Raising a lower bound with cutting planes, one fixed square at a time: 6 electrons in 5 orbitals of fulminic acid with its N–C–H angle at 75°

Fulminic acid (CHNO, SMILES C#[N+][O-]), with its N–C–H angle set to 75°. It lies in the xy plane. Bond lengths in Å: C–N 1.15; N–O 1.18. We keep 6 electrons in 5 localized RHF/6-31G orbitals, and freeze the other 16. Filled in the mean field: 1 = sp(C), 2 = πz(C–N), 3 = pz(O). Empty: 4 = π*(C–N–O), 5 = πz*(C–N).

Let a_p and b_p remove an up and a down electron from orbital p, and E_pq = a_p†a_q + b_p†b_q. Then H = Σ h_pq E_pq + ½ Σ (pq|rs) (E_pq E_rs − δ_qr E_ps) is defined by these rounded integrals, with h_pq = h_qp and (pq|rs) = (qp|rs) = (rs|pq). Any others are set to zero. That can drop small repulsion integrals. With that and the rounding, this H is only a model of the active space. Energies are in millihartree.
h11 = −2353, h22 = −2656, h33 = −2381, h44 = −2330, h55 = −2157, h14 = −79, h23 = −140, h25 = 91, h35 = 42
(11|11) = 594, (11|22) = 397, (11|33) = 223, (11|44) = 398, (11|55) = 474, (22|22) = 577, (22|33) = 335, (22|44) = 491, (22|55) = 513, (33|33) = 732, (33|44) = 413, (33|55) = 331, (44|44) = 532, (44|55) = 465, (55|55) = 528
(12|12) = 24, (13|13) = 5, (14|14) = 66, (15|15) = 63, (23|23) = 13, (24|24) = 16, (25|25) = 141, (34|34) = 9, (35|35) = 57, (45|45) = 17
(11|14) = −73, (11|23) = −32, (11|25) = 90, (11|35) = −70, (22|14) = 30, (22|23) = 12, (22|25) = −88, (22|35) = −43, (33|14) = 48, (33|23) = 35, (33|25) = −69, (33|35) = 131, (44|14) = 30, (44|23) = 14, (44|25) = −70, (44|35) = −4, (55|14) = −5, (55|23) = −9, (55|25) = −2, (55|35) = −49
(12|13) = −10, (12|15) = 34, (12|24) = 2, (12|34) = 2, (12|45) = −9, (13|15) = −17, (13|24) = 2, (13|45) = 2, (14|23) = 14, (14|25) = −52, (14|35) = 17, (15|24) = −8, (15|34) = 2, (15|45) = −6, (23|25) = −36, (23|35) = 12, (24|45) = −6, (25|35) = −24

E₀ is the lowest energy of this finite-basis H for 6 electrons with total spin 0. ⟨H⟩ is linear in the moments γ_pq = ⟨E_pq⟩ and Γ(pq|rs) = ⟨E_pq E_rs⟩ − δ_qr γ_ps, the spin-free one- and two-electron reduced density matrices (RDMs). As H is real, we can take the state to be real, with γ_pq = γ_qp and Γ(pq|rs) = Γ(rs|pq) = Γ(qp|sr). Minimizing ⟨H⟩ over all values of the moments that meet a chosen set of necessary conditions is a semidefinite program, and gives a lower bound (the variational 2-RDM method, or bootstrap).

Our operators are the excitations E_pq, the triplet excitations M_pq = √6 b_p†a_q, the singlet pairs S_pq = b_q a_p + b_p a_q, the triplet pairs T_pq = √6 a_q a_p, the hole pairs S† and T†, and c_p = √2 a_p and c†. The square roots only clear fractions. Averaging a state over all directions of its spin leaves γ and Γ unchanged, so we always do so, for trial states too. Then γ and Γ determine the averages of our operators' products, through ⟨a_p†a_q⟩ = γ_pq/2, ⟨a_p†b_r†b_s a_q⟩ = [2Γ(pq|rs) + Γ(ps|rq)]/6 and ⟨a_p†a_r†a_s a_q⟩ = [Γ(pq|rs) − Γ(ps|rq)]/6, and the same with a and b exchanged.

The N-representability conditions that we impose are:
- Sum rules, two for the number of electrons and one for the total spin: Σ γ_pp = 6, Σ_r Γ(pq|rr) = 5γ_pq and Σ_r Γ(pr|rq) = −γ_pq.
- The square O†O has ⟨O†O⟩ ≥ 0 for every real combination O of the operators in a chosen basis, so that their moment matrix ⟨A†B⟩ is positive semidefinite. It has a block for each type of operator, and the constant 1 counts as type E. Complete blocks give the P (S, T), Q (S†, T†) and G (E, M) conditions.

For a cubic operator O, the three-body terms cancel in the anticommutator {O†, O} = O†O + OO†, which we take as its square. So ⟨{O†, O}⟩ ≥ 0 is one more condition on the same moments (Erdahl). Cubic operators in the basis get blocks of their own, with entries ⟨{A†, B}⟩. The blocks Ec and Ma hold the products E_pq c_r (spin 1/2) and M_pq a_r (spin 3/2), and if complete they give the T2 condition. Sc and Ta hold S_pq c_r (spin 1/2) and T_pq a_r (spin 3/2), and give T1. Not all are independent, as S_pq c_r + S_qr c_p + S_rp c_q = 0.

This H is small enough to diagonalize, so we do that first. To make a trial state, we take the main kets of the exact lowest state, and optimize and round their amplitudes. This trial state, which we don't normalize, gives an upper bound. In its kets, pq creates the singlet pair a_p†b_q† + a_q†b_p†, and pp creates a_p†b_p†.
ψ = 1000|11 22 33⟩ − 133|11 33 55⟩ − 65|22 33 44⟩ − 61|22 33 55⟩ + 56|14 25 33⟩ − 47|11 22 55⟩ + 47|14 22 33⟩ − 46|11 23 55⟩ − 27|14 22 35⟩ + 25|11 25 33⟩ + 19|15 24 33⟩ − 18|11 22 35⟩ − 15|11 33 44⟩ + 13|33 44 55⟩ − 12|25 33 44⟩ − 9|15 22 34⟩ − 7|11 22 44⟩ + 7|22 35 44⟩ − 6|14 22 55⟩ − 5|14 33 55⟩ + 5|22 44 55⟩ + 4|23 44 55⟩
Its energy is U ≈ −9183.746, and its correlation energy, counted from its first ket, is 43. The orbitals hold 1.97, 1.95, 1.99, 0.03 and 0.07 electrons, each rounded separately. By the gap we mean U minus the lower bound, and by a gain or loss a rise or fall of the lower bound. We also use E₀ to judge our progress and decide when to stop.

We start with every linear and quadratic operator in the basis. The bound is then −9186.534.

Instead of enlarging the basis, we now add cutting planes: single conditions ⟨{O†, O}⟩ ≥ 0, in which O has up to 5 terms with fixed coefficients. The most violated cut on a few operators is the lowest eigenvector of their moment matrix at the minimizer. We also try 1 − θ times that matrix plus θ times the trial state's, which favours an O that nearly annihilates ψ. The eigenvectors are scaled and rounded to integers.

If the square averages to −v at the minimizer and to s in ψ, then moving the minimizer a fraction v/(v + s) of the way to ψ satisfies the cut. So its gain has the ceiling gap × v/(v + s). At each step we search the cubic operators for small sets that give a violated cut, and shortlist up to ten by cheap estimates that use ψ. We make their cuts for θ = 0, 0.5, 0.8 and 0.95, and discard any that the minimizer satisfies. We try the rest by solving again, and keep the best. Those that we show or work through are picked afterwards: the winner, and a random sample that favours cuts from the same set. Choices are made before rounding, and ties or very near ties are broken arbitrarily. Gains, losses and computed bounds follow from the rounded gaps, so a very small gain or loss shows as zero. Moments, matrix entries, weights and other diagnostics are each rounded from unrounded values, so they can disagree in the last digits, or show as zero when small. Numbers are computed in floating point unless they are called proved. Proved bounds are rounded outwards, and the windows between them come from the printed numbers, as do percentages. By the minimizer we mean the optimal moments, taken near their analytic centre if they aren't unique.

The dual solution is a certificate: it writes ⟨H⟩ as the bound plus nonnegative terms, such as weighted squares. A term's slack is its value in ψ, so the slacks add up to the gap and show where the bound, or ψ, falls short. In a tight certificate, an operator's square can therefore have a large weight only if the operator nearly annihilates ψ. A certificate's split into squares isn't unique, so squares that we quote in different places can come from different splits.

Step 1. The gap is 2.788. We try 28 cuts, and show 7.
The minimizer has γ44 = 0.037 (0.025 in ψ). For A = S11c4 and B = S55c4,
⟨{A†, A}⟩ = 8 − 8γ11 − 4γ44 + 4Γ(11|11) + 4Γ(11|44) = 0.0215
⟨{A†, B}⟩ = 4Γ(15|15) = −0.484, ⟨{B†, B}⟩ = 8 − 4γ44 − 8γ55 + 4Γ(44|55) + 4Γ(55|55) = 7.64
In ψ, these entries are 0.0304; −0.466, 7.63.
θ | O | ⟨{O†, O}⟩ | in ψ | ceiling | gain
0 | 14A + B | −1.7 | 0.54 | 2.12 | 0.034
0.5 | 15A + B | −2.0 | 0.49 | 2.24 | 0.038
0.8 | 16A + B | −2.3 | 0.50 | 2.29 | 0.039
0.5 | 4 M11a2 + 4 M51a4 − 2 M11a3 − 2 M11a5 − M41a5 | −0.46 | 0.15 | 2.10 | 0.156
0.5 | 6 M54a5 + 5 M51a5 − 3 M21a5 + 2 M31a5 + 2 M42a5 | −1.3 | 0.39 | 2.14 | 0.234
0.95 | 6 M51a5 + 5 M54a5 + 4 M42a5 − 3 M21a5 − 2 M43a5 | −1.8 | 0.32 | 2.37 | 0.212
0.5 | 4 S15c4 + S14c5 | −0.084 | 0.019 | 2.27 | 0.076
We keep the square of 6 M54a5 + 5 M51a5 − 3 M21a5 + 2 M31a5 + 2 M42a5. Since M42a5 takes an electron from the nearly empty πz*(C–N), and its adjoint takes an electron from the nearly empty π*(C–N–O), both nearly annihilate ψ, and its square averages to only 0.051 there.

Step 2. The gap is 2.554. We try 17 cuts, and show 4.
The minimizer has Γ(44|55) = 0.027 (0.013 in ψ) and Γ(55|55) = 0.057 (0.054 in ψ). For A = M54a5, B = M51a5, C = M52a4 and D = M53a4,
⟨{A†, A}⟩ = 3γ55 − Γ(44|55) − 2Γ(45|54) − 3Γ(55|55) = 0.0266
⟨{A†, B}⟩ = −Γ(14|55) − 2Γ(15|54) = 0.007, ⟨{B†, B}⟩ = 3γ55 − Γ(11|55) − 2Γ(15|51) − 3Γ(55|55) = 0.0554
⟨{A†, C}⟩ = Γ(24|45) − Γ(25|44) + 3Γ(25|55) = −0.053, ⟨{B†, C}⟩ = Γ(12|54) − Γ(14|52) = 0.0715, ⟨{C†, C}⟩ = 3γ55 + Γ(22|44) − 2Γ(22|55) − Γ(24|42) − Γ(25|52) − 2Γ(44|55) − Γ(45|54) = 0.161
⟨{A†, D}⟩ = Γ(34|45) − Γ(35|44) + 3Γ(35|55) = 0.032, ⟨{B†, D}⟩ = Γ(13|54) − Γ(14|53) = −0.029, ⟨{C†, D}⟩ = Γ(23|44) − 2Γ(23|55) − Γ(24|43) − Γ(25|53) = −0.042, ⟨{D†, D}⟩ = 3γ55 + Γ(33|44) − 2Γ(33|55) − Γ(34|43) − Γ(35|53) − 2Γ(44|55) − Γ(45|54) = 0.073
In ψ, these entries are 0.026; −0.005, 0.051; −0.039, 0.063, 0.152; 0.019, −0.027, −0.043, 0.07.
θ | O | ⟨{O†, O}⟩ | in ψ | ceiling | gain
0 | 4A − 3B + 2C − D | −0.49 | 0.15 | 1.96 | 0.349
0.8 | 5 M41a4 + 3 M54a5 + 2 M52a4 − M51a5 − M53a4 | −0.54 | 0.12 | 2.09 | 0.141
0.5 | 5 M54a5 − 4 M51a5 + 3 M52a4 | −0.58 | 0.35 | 1.59 | 0.149
0.8 | 9 S15c2 − 4 S15c3 + 3 S45c2 − 2 S55c1 | −1.1 | 0.50 | 1.76 | 0.241
We keep the square of 4 M54a5 − 3 M51a5 + 2 M52a4 − M53a4. Since M53a4 takes an electron from the nearly empty π*(C–N–O), and its adjoint puts an electron into the nearly full pz(O), both nearly annihilate ψ, and its square averages to only 0.072 there.

Step 3. The gap is 2.205. We try 23 cuts, and show 6.
Slack in each block or other part of the certificate, leaving out any that rounds to zero: E 0.77, M 0.28, S 0.15, S† 0.41, T† 0.26, cuts 0.34.
Terms with most slack, taking at most one from each block: the square of E25 − 0.8 E14 + 0.49 E11 − 1.5 + … with weight 152 has 0.5; the square of S15† + 0.99 S12† − 0.5 S13† + 0.33 S24† + … with weight 44 has 0.23.
The minimizer has Γ(15|51) = −0.0615 (−0.0585 in ψ; coefficient 63 in ⟨H⟩) and Γ(11|44) = 0.021 (0.017 in ψ). For A = M11a4 and B = M54a5,
⟨{A†, A}⟩ = 3γ11 − 3Γ(11|11) − Γ(11|44) − 2Γ(14|41) = 0.0018
⟨{A†, B}⟩ = Γ(11|55) + 2Γ(15|51) = −0.0141, ⟨{B†, B}⟩ = 3γ55 − Γ(44|55) − 2Γ(45|54) − 3Γ(55|55) = 0.028
In ψ, these entries are 0.00504; −0.00987, 0.0258.
θ | O | ⟨{O†, O}⟩ | in ψ | ceiling | gain
0 | 2A + B | −0.021 | 0.0065 | 1.68 | 0.035
0.8 | 5A + 2B | −0.13 | 0.032 | 1.77 | 0.040
0.95 | 12 S15c4 − 4 S55c2 − 3 S14c2 + 2 S55c3 − S22c5 | −0.67 | 0.49 | 1.27 | 0.070
0.95 | 9 S15c4 − 3 S55c2 − 2 S14c2 + S55c3 | −0.31 | 0.28 | 1.16 | 0.056
0.5 | 4 S15c4 + S14c5 | −0.040 | 0.019 | 1.49 | 0.034
0.95 | 4 S45c1 + 3 S14c5 | −0.040 | 0.019 | 1.49 | 0.034
We keep the square of 12 S15c4 − 4 S55c2 − 3 S14c2 + 2 S55c3 − S22c5.

Step 4. The gap is 2.135. We try 22 cuts, and show 7.
The minimizer has Γ(15|51) = −0.0617 (−0.0585 in ψ; coefficient 63 in ⟨H⟩) and Γ(11|44) = 0.022 (0.017 in ψ). For A = M11a4 and B = M54a5,
⟨{A†, A}⟩ = 3γ11 − 3Γ(11|11) − Γ(11|44) − 2Γ(14|41) = 0.00107
⟨{A†, B}⟩ = Γ(11|55) + 2Γ(15|51) = −0.0135, ⟨{B†, B}⟩ = 3γ55 − Γ(44|55) − 2Γ(45|54) − 3Γ(55|55) = 0.0287
In ψ, these entries are 0.00504; −0.00987, 0.0258.
θ | O | ⟨{O†, O}⟩ | in ψ | ceiling | gain
0 | 2A + B | −0.021 | 0.0065 | 1.63 | 0.023
0.5 | 3A + B | −0.043 | 0.012 | 1.67 | 0.028
0.8 | 5A + 2B | −0.13 | 0.032 | 1.71 | 0.028
0.95 | 7 M11a4 + 3 M54a5 + M51a5 | −0.32 | 0.010 | 2.07 | 0.033
0.95 | 8 M11a4 + 4 M54a5 − M53a4 | −0.46 | 0.064 | 1.87 | 0.039
0.95 | 15 M13a4 + 10 M31a4 + 4 M12a4 − 3 M51a4 + M41a3 | −1.5 | 1.9 | 0.94 | 0.043
0.95 | 11 S15c2 − 5 S15c3 − 3 S25c4 − 2 S44c1 − 2 S55c1 | −1.1 | 0.58 | 1.40 | 0.095
We keep the square of 11 S15c2 − 5 S15c3 − 3 S25c4 − 2 S44c1 − 2 S55c1.

Step 5. The gap is 2.040. We try 22 cuts, and show 8.
The minimizer has γ44 = 0.033 (0.025 in ψ). For A = S11c4, B = S25c1 and C = S55c4,
⟨{A†, A}⟩ = 8 − 8γ11 − 4γ44 + 4Γ(11|11) + 4Γ(11|44) = 0.0254
⟨{A†, B}⟩ = −2Γ(12|45) − 2Γ(15|42) = −0.037, ⟨{B†, B}⟩ = 4 − 2γ11 − 2γ22 − 2γ55 + Γ(11|22) + Γ(11|55) + 2Γ(22|55) + 2Γ(25|52) = 0.06
⟨{A†, C}⟩ = 4Γ(15|15) = −0.469, ⟨{B†, C}⟩ = 2Γ(14|25) = 0.39, ⟨{C†, C}⟩ = 8 − 4γ44 − 8γ55 + 4Γ(44|55) + 4Γ(55|55) = 7.61
In ψ, these entries are 0.0304; −0.0269, 0.0587; −0.4659, 0.354, 7.63.
θ | O | ⟨{O†, O}⟩ | in ψ | ceiling | gain
0 | 19A + 5B + C | −2.7 | 0.80 | 1.57 | 0.048
0.5 | 18A + 4B + C | −2.3 | 0.60 | 1.62 | 0.046
0.8 | 18A + 3B + C | −2.2 | 0.45 | 1.69 | 0.043
0.95 | 18A + 2B + C | −1.9 | 0.42 | 1.67 | 0.034
0.8 | 18 M44a5 − 15 M21a4 + 7 M31a4 − M14a5 | −3.8 | 2.2 | 1.29 | 0.072
0.95 | 18 M44a5 − 16 M21a4 − M14a5 | −2.1 | 3.1 | 0.82 | 0.024
0.5 | 20 S11c4 + 7 S25c1 − 3 S35c1 + 2 S55c1 + S55c4 | −4.7 | 0.75 | 1.76 | 0.089
0.5 | 20 S11c4 + 5 S25c1 − 2 S35c1 + S55c4 | −3.5 | 0.57 | 1.75 | 0.062
We keep the square of 20 S11c4 + 7 S25c1 − 3 S35c1 + 2 S55c1 + S55c4. To see why S11c4 and S55c4 go together, note that (S11c4)†|22 33 55⟩ = (S55c4)†|11 22 33⟩. These kets have amplitudes −61 and 1000 in ψ, so they cancel in the adjoint of S11c4 + 0.061 S55c4. Its square averages to 0.0019 in ψ, against 0.030 for S11c4 alone.

Step 6. The gap is 1.951. We try 25 cuts, and show 8.
The minimizer has γ44 = 0.032 (0.025 in ψ) and γ55 = 0.072 (0.067 in ψ). For A = S15c4, B = S45c1 and C = S44c2,
⟨{A†, A}⟩ = 4 − 2γ11 − 2γ44 − 2γ55 + Γ(11|44) + 2Γ(11|55) + 2Γ(15|51) + Γ(44|55) = 0.0041
⟨{A†, B}⟩ = −2 + γ11 + γ44 + γ55 − Γ(11|55) + Γ(14|41) − Γ(15|51) − Γ(44|55) − Γ(45|54) = 0.0143, ⟨{B†, B}⟩ = 4 − 2γ11 − 2γ44 − 2γ55 + Γ(11|44) + Γ(11|55) + 2Γ(44|55) + 2Γ(45|54) = 0.036
⟨{A†, C}⟩ = −2Γ(12|54) − 2Γ(14|52) = 0.0113, ⟨{B†, C}⟩ = 2Γ(12|54) = 0.064, ⟨{C†, C}⟩ = 8 − 4γ22 − 8γ44 + 4Γ(22|44) + 4Γ(44|44) = 0.20
In ψ, these entries are 0.00586; 0.01069, 0.03065; 0.01044, 0.0581, 0.19.
θ | O | ⟨{O†, O}⟩ | in ψ | ceiling | gain
0 | 7A − 4B + C | −0.18 | 0.050 | 1.53 | 0.013
0.5 | 6A − 4B + C | −0.14 | 0.039 | 1.53 | 0.011
0.8 | 8A − 5B + C | −0.24 | 0.062 | 1.55 | 0.012
0.8 | 11 M52a5 − 6 M53a5 + 2 M41a5 − M11a3 | −0.30 | 0.17 | 1.25 | 0.009
0.95 | 6 M52a5 − 3 M53a5 + 2 M21a4 + M12a4 + M41a5 | −0.10 | 0.041 | 1.38 | 0.012
0.5 | 8 M54a5 − 4 M21a2 − 4 M53a4 − 3 M21a5 − M43a5 | −0.55 | 0.65 | 0.89 | 0.054
0 | 7 M31a2 + 5 M31a5 + 3 M21a3 − 3 M32a4 − 2 M23a4 | −0.42 | 0.32 | 1.11 | 0.053
0 | 32 S15c4 − S44c5 | −1.7 | 1.9 | 0.92 | 0.010
We keep the square of 8 M54a5 − 4 M21a2 − 4 M53a4 − 3 M21a5 − M43a5.

Step 7. The gap is 1.897. We try 15 cuts, and show 6.
The minimizer has γ44 = 0.032 (0.025 in ψ) and γ55 = 0.071 (0.067 in ψ). For A = S15c4 and B = S14c5,
⟨{A†, A}⟩ = 4 − 2γ11 − 2γ44 − 2γ55 + Γ(11|44) + 2Γ(11|55) + 2Γ(15|51) + Γ(44|55) = 0.00426
⟨{A†, B}⟩ = −2 + γ11 + γ44 + γ55 − Γ(11|44) − Γ(11|55) − Γ(14|41) − Γ(15|51) + Γ(45|54) = −0.01962, ⟨{B†, B}⟩ = 4 − 2γ11 − 2γ44 − 2γ55 + 2Γ(11|44) + Γ(11|55) + 2Γ(14|41) + Γ(44|55) = 0.0675
In ψ, these entries are 0.00586; −0.01655, 0.0579.
θ | O | ⟨{O†, O}⟩ | in ψ | ceiling | gain
0 | 4A + B | −0.021 | 0.019 | 1.00 | 0.009
0.5 | 7A + 2B | −0.071 | 0.055 | 1.07 | 0.011
0 | 5 M52a5 − 3 M53a5 + 2 M11a2 − M11a3 − M11a5 | −0.21 | 0.042 | 1.58 | 0.051
0 | 26 M52a5 + 18 M32a3 + 15 M11a2 − 4 M11a3 + M41a2 | −3.8 | 2.6 | 1.13 | 0.021
0 | 5 M52a5 − 3 M53a5 + 2 M11a2 − M11a5 | −0.15 | 0.085 | 1.21 | 0.029
0.95 | 6 M52a5 − 3 M53a5 + M41a5 | −0.12 | 0.052 | 1.32 | 0.017
We keep the square of 5 M52a5 − 3 M53a5 + 2 M11a2 − M11a3 − M11a5.

Step 8. The gap is 1.846. We try 15 cuts, and show 5.
The minimizer has Γ(22|25) = 0.062 (0.056 in ψ; coefficient −176 in ⟨H⟩) and Γ(44|55) = 0.021 (0.013 in ψ). For A = M54a5, B = M21a2, C = M21a5, D = M53a4 and F = M23a4,
⟨{A†, A}⟩ = 3γ55 − Γ(44|55) − 2Γ(45|54) − 3Γ(55|55) = 0.0289
⟨{A†, B}⟩ = 0, ⟨{B†, B}⟩ = 3γ22 − Γ(11|22) − 2Γ(12|21) − 3Γ(22|22) = 0.0318
⟨{A†, C}⟩ = −Γ(12|54) − 2Γ(14|52) = 0.0448, ⟨{B†, C}⟩ = Γ(11|25) − Γ(12|51) − 3Γ(22|25) = −0.0433, ⟨{C†, C}⟩ = 3γ22 − 2Γ(11|22) + Γ(11|55) − Γ(12|21) − Γ(15|51) − 2Γ(22|55) − Γ(25|52) = 0.1609
⟨{A†, D}⟩ = Γ(34|45) − Γ(35|44) + 3Γ(35|55) = 0.02674, ⟨{B†, D}⟩ = 0, ⟨{C†, D}⟩ = 0, ⟨{D†, D}⟩ = 3γ55 + Γ(33|44) − 2Γ(33|55) − Γ(34|43) − Γ(35|53) − 2Γ(44|55) − Γ(45|54) = 0.0703
⟨{A†, F}⟩ = Γ(23|55) + 2Γ(25|53) = −0.0168, ⟨{B†, F}⟩ = Γ(13|24) − Γ(14|23) = −0.0039, ⟨{C†, F}⟩ = Γ(13|54) − Γ(14|53) = −0.0279, ⟨{D†, F}⟩ = 3γ25 − Γ(23|35) − Γ(24|45) − 2Γ(25|33) − 2Γ(25|44) = −0.0287, ⟨{F†, F}⟩ = 3γ22 − 2Γ(22|33) − 2Γ(22|44) − Γ(23|32) − Γ(24|42) + Γ(33|44) − Γ(34|43) = 0.044
In ψ, these entries are 0.0258; 0, 0.0322; 0.0395, −0.0342, 0.1543; 0.0194, 0, 0, 0.0715; −0.0145, −0.0031, −0.0269, −0.0223, 0.040.
θ | O | ⟨{O†, O}⟩ | in ψ | ceiling | gain
0 | 6A − 4B − 3C − 3D − 2F | −0.15 | 0.40 | 0.50 | 0.036
0.8 | 5A − 3B − 2C − 2D − F | −0.055 | 0.22 | 0.37 | 0.015
0.5 | 33 M44a5 − 14 M21a4 − 9 M13a4 − 2 M14a5 − M41a2 | −4.7 | 1.5 | 1.40 | 0.019
0.95 | 37 M21a2 + 14 M52a4 − 11 M21a3 + 11 M21a5 + M24a5 | −5.3 | 6.5 | 0.83 | 0.020
0.95 | 7 M21a2 − 2 M21a3 + 2 M21a5 + 2 M52a4 | −0.14 | 0.25 | 0.66 | 0.013
We keep the square of 6 M54a5 − 4 M21a2 − 3 M21a5 − 3 M53a4 − 2 M23a4.

Step 9. The gap is 1.810. We try 16 cuts, and show 7.
The minimizer has Γ(44|55) = 0.021 (0.013 in ψ) and Γ(14|52) = −0.038 (−0.034 in ψ; coefficient −104 in ⟨H⟩). For A = M54a5, B = M21a5, C = M52a4, D = M42a5 and F = M51a2,
⟨{A†, A}⟩ = 3γ55 − Γ(44|55) − 2Γ(45|54) − 3Γ(55|55) = 0.0284
⟨{A†, B}⟩ = −Γ(12|54) − 2Γ(14|52) = 0.0449, ⟨{B†, B}⟩ = 3γ22 − 2Γ(11|22) + Γ(11|55) − Γ(12|21) − Γ(15|51) − 2Γ(22|55) − Γ(25|52) = 0.160
⟨{A†, C}⟩ = Γ(24|45) − Γ(25|44) + 3Γ(25|55) = −0.0479, ⟨{B†, C}⟩ = 0, ⟨{C†, C}⟩ = 3γ55 + Γ(22|44) − 2Γ(22|55) − Γ(24|42) − Γ(25|52) − 2Γ(44|55) − Γ(45|54) = 0.158
⟨{A†, D}⟩ = −3Γ(24|54) = −0.0008, ⟨{B†, D}⟩ = −3Γ(12|42) = −0.012, ⟨{C†, D}⟩ = −3Γ(45|45) = −0.042, ⟨{D†, D}⟩ = 3γ44 − 2Γ(22|44) + Γ(22|55) − Γ(24|42) − Γ(25|52) − 2Γ(44|55) − Γ(45|54) = 0.049
⟨{A†, F}⟩ = Γ(14|25) − Γ(15|24) = 0.231, ⟨{B†, F}⟩ = −3Γ(25|25) = 0.790, ⟨{C†, F}⟩ = Γ(12|24) − Γ(14|22) + 2Γ(14|55) + Γ(15|54) = −0.289, ⟨{D†, F}⟩ = 3Γ(15|45) = −0.02, ⟨{F†, F}⟩ = 3γ55 + Γ(11|22) − 2Γ(11|55) − Γ(12|21) − Γ(15|51) − 2Γ(22|55) − Γ(25|52) = 5.71
In ψ, these entries are 0.02584; 0.03948, 0.1543; −0.03913, 0, 0.1523; 0.0063, −0.00576, −0.0359, 0.051; 0.2104, 0.7665, −0.248, −0.017, 5.727.
θ | O | ⟨{O†, O}⟩ | in ψ | ceiling | gain
0 | 17A − 9B + 8C + 5D + F | −2.2 | 1.9 | 0.97 | 0.043
0.5 | 17A − 9B + 7C + 3D + F | −1.8 | 1.4 | 1.02 | 0.051
0.8 | 20A − 10B + 8C + 3D + F | −2.4 | 1.8 | 1.03 | 0.052
0.95 | 21A − 10B + 8C + 2D + F | −2.1 | 1.9 | 0.95 | 0.040
0.8 | 9 M31a2 + 6 M31a5 − 4 M32a4 + 3 M21a3 − 3 M23a4 | −0.56 | 0.42 | 1.03 | 0.022
0.95 | 21 M54a5 − 10 M21a5 + 7 M52a4 + M51a2 | −1.1 | 2.0 | 0.64 | 0.009
0.8 | 5 S25c4 + 4 S44c1 − 2 S22c4 − 2 S25c1 | −0.19 | 0.14 | 1.04 | 0.018
We keep the square of 20 M54a5 − 10 M21a5 + 8 M52a4 + 3 M42a5 + M51a2. Note that M21a5|11 33 55⟩ = −M51a2|11 22 33⟩. These kets have amplitudes −133 and 1000 in ψ, so they cancel in M21a5 − 0.13 M51a2. Its square averages to 0.052 in ψ, against 0.15 for M21a5 alone.

With 9 cuts, the bound is −9185.504 and the gap is 1.758. We stop here, because our limited search finds no candidate that gains much, though a wider one might. These are the cuts' weights in the final certificate, and what each is now worth:
step | gain when added | weight now | loss if removed now
1 | 0.234 | 0.019 | 0.000
2 | 0.349 | 0.10 | 0.002
3 | 0.070 | 0 | 0.000
4 | 0.095 | 0.067 | 0.026
5 | 0.089 | 0.043 | 0.218
6 | 0.054 | 0 | 0.000
7 | 0.051 | 0.89 | 0.128
8 | 0.036 | 0.69 | 0.073
9 | 0.052 | 0.040 | 0.052
Putting the cuts' terms into the basis instead (30 more operators), so that the solver can choose the coefficients, leaves a gap of 1.455.

For comparison, we can always take the most violated cut that we find, with θ = 0. To offset the factors √6, we divide the violations in blocks Ma and Ta by 1.5 before comparing them. That gives these cuts and gaps: 4 S25c1 − 3 S44c1 − 2 S35c1 + 2 S55c1 + S22c4 → 2.679; 4 S25c4 + 3 S44c1 − S22c4 − S35c4 + S55c1 → 2.567; 4 S15c2 − 2 S15c3 − 2 S25c1 − S22c4 − S55c1 → 2.307; 2 M41a4 + 2 M54a5 − M51a5 + M52a4 − M53a4 → 2.161; 5 S11c4 + 5 S25c1 − 3 S44c1 − 2 S35c1 + 2 S55c1 → 2.130; 2 M51a5 + 2 M54a5 − M21a5 + M31a5 + M42a5 → 2.025; 12 M21a4 − 11 M13a4 − 11 M31a4 − 6 M44a5 − M41a3 → 1.963; 5 S25c4 + 4 S44c1 + 3 S25c1 − 2 S35c1 + 2 S55c1 → 1.948; 6 M41a4 − 4 M21a2 + M21a3 − M21a5 → 1.880. After as many cuts, the search above had 1.758.

Completing every cubic block would leave a gap of 0.108.

The sum-of-squares certificate for the conditions that we chose, rounded to rational numbers and verified in exact arithmetic, proves E₀ ≥ −9185.504.

With the trial state, we have proved −9185.504 ≤ E₀ ≤ −9183.745, a window of 1.759, or 4.1% of ψ's correlation energy. Our earlier diagonalization gave E₀ ≈ −9183.782, so the lower bound is off by 1.722 and the upper by 0.037.